Barta bounds for the even (0,0) level of charges 4 and 1 in a plane at R = 0.8

An electron in ℝ² has H = −½Δ − 4/r_A − 1/r_B in atomic units, with A and B fixed 0.8 apart. With ξ = (r_A+r_B)/0.8 and η = (r_B−r_A)/0.8, the even (0,0) state is f(ξ)g(η), where f has no node and g has no node. We enclose its energy E without any integral.

Bounds are rounded outwards (lower ones down, upper ones up). Gaps come from the printed bounds.

The atomic ψ = exp(−8r_A) has Hψ/ψ = −32 − 1/r_B, which has no floor. With both cusps, exp(−8r_A − 2r_B) has Hψ/ψ = −34 − 16cos θ, where AB subtends θ at the electron, so −50 ≤ E ≤ −18.

For E = −(25/8)p², 2r_Ar_B(H−E) acts on fg as the sum of
X = −(ξ²−1)∂² − ξ∂ + p²(ξ²−1) − 4ξ and Y = −(1−η²)∂² + η∂ + p²(1−η²) − 2.4η.
X's lowest eigenvalue α and Y's lowest β grow with p and cancel at this level, so α + β ≥ 0 at some p proves E ≥ −(25/8)p². By Barta's inequality they lie within the ranges of Xf/f and Yg/g for positive trial functions.

From below, take p = 3.275, t = (ξ−1)/(ξ+1) in [0,1), and f = (ξ+1)^(0.12) e^(−3.275ξ). Then Xf/f has the term (6.55×0.62 − 4)ξ ≥ 0.061, and the rest is −0.846 + 0.0456t, which runs from −0.8460 at t = 0 to −0.8004 at 1. Adding the ξ term's 0.061, α ≥ −0.785.
Put g = exp(∫v dη) with v = 2.79 + 0.79η − 0.39η². Then Yg/g = 10.7256 − 2.4η − 10.7256η² − (1−η²)(8.5741 + 3.6282η − 1.5521η² − 0.6162η³ + 0.1521η⁴) + η(2.79 + 0.79η − 0.39η²)
= 2.1515 − 3.2382η + 0.1906η² + 3.8544η³ − 1.7042η⁴ − 0.6162η⁵ + 0.1521η⁶,
whose turning and end values are 0.7900 at η = −1, 3.2519 at −0.49, 0.7962 at 0.79, 0.8003 at 0.91 and 0.7900 at 1. So β ≥ 0.790, α + β ≥ 0.005, and E ≥ −(25/8)(3.275)² ≥ −33.52. Here and below, coefficients are shown rounded, but each step and value uses the exact ones.

From above, take p = 3.26, and f = (ξ+1)^(0.113) e^(−3.26ξ)h(t). Then Xf/f has the term (6.52×0.613 − 4)ξ ≤ −0.00324, and the rest is −0.7933 + 0.0437t − [t(1−t)²h″ + (0.5 − 14.814t + 1.274t²)h′]/h. Put h = exp(∫v dt) with v = −0.003. That makes the rest
−0.7918 − 0.0007t + 0.0038t² − (9×10⁻⁶)t³,
whose turning and end values are −0.7918 at t = 0, −0.7918 at 0.09 and −0.7886 at 1. Adding the ξ term's −0.00324, α ≤ −0.791.
Put g = exp(∫v dη) with v = 3.131 + 0.083η − 0.023η². Then Yg/g = 10.6276 − 2.4η − 10.6276η² − (1−η²)(9.8862 + 0.4737η − 0.1371η² − 0.0038η³ + 0.0005η⁴) + η(3.131 + 0.083η − 0.023η²)
= 0.7414 + 0.2573η − 0.5213η² + 0.4546η³ − 0.1377η⁴ − 0.0038η⁵ + 0.0005η⁶,
which runs from −0.6250 at η = −1 to 0.7910 at 1. So β ≤ 0.791, α + β ≤ 0, and E ≤ −(25/8)(3.26)² ≤ −33.211.

At p = 3.275, β's floor 0.790 becomes −2.00 without the coefficient 2.79, 0.00 without the coefficient 0.79 and 0.01 without the coefficient −0.39. Without (ξ+1)^(0.12), Xf/f would fall like −0.725ξ and give no bound.

Tuning p and the polynomials in the two exponents, of the listed degrees in t and η, gives these bounds on E. It starts from a fit to the finite-difference results below. The slack is how far the floors lie under α and β at the true p.
degrees | lower | upper | gap/(−E) | slack under α, β | time
0, 0 | −130 | −7 | 370% | 0.001, 3 | 9 ms
0, 1 | −50.1 | −32.7 | 52% | 0.001, 0.8 | 60 ms
1, 2 | −34.4 | −33.2 | 3.6% | 7×10⁻⁶, 0.1 | 0.1 s
1, 3 | −33.39 | −33.25 | 0.42% | 7×10⁻⁶, 0.01 | 0.2 s
2, 4 | −33.283 | −33.262 | 0.063% | <10⁻⁶, 0.002 | 0.2 s
3, 6 | −33.2645 | −33.2632 | 0.0039% | <10⁻⁶, 0.0001 | 0.3 s
4, 8 | −33.26366 | −33.26342 | 0.00072% | <10⁻⁶, 1×10⁻⁵ | 0.4 s

Finite differences, uncertified, give E ≈ −33.2635 and α = −β ≈ −0.7925. At degree 3, the best Yg/g touches its floor at −1.00 (weight 0.01), 0.79 (weight 0.38) and 1.00 (weight 0.61), the weights being the Lagrange multipliers of the search for the highest floor. As a distribution these have ⟨η⟩ = 0.90 and ⟨η²⟩ = 0.86, against the true 0.92 and 0.86.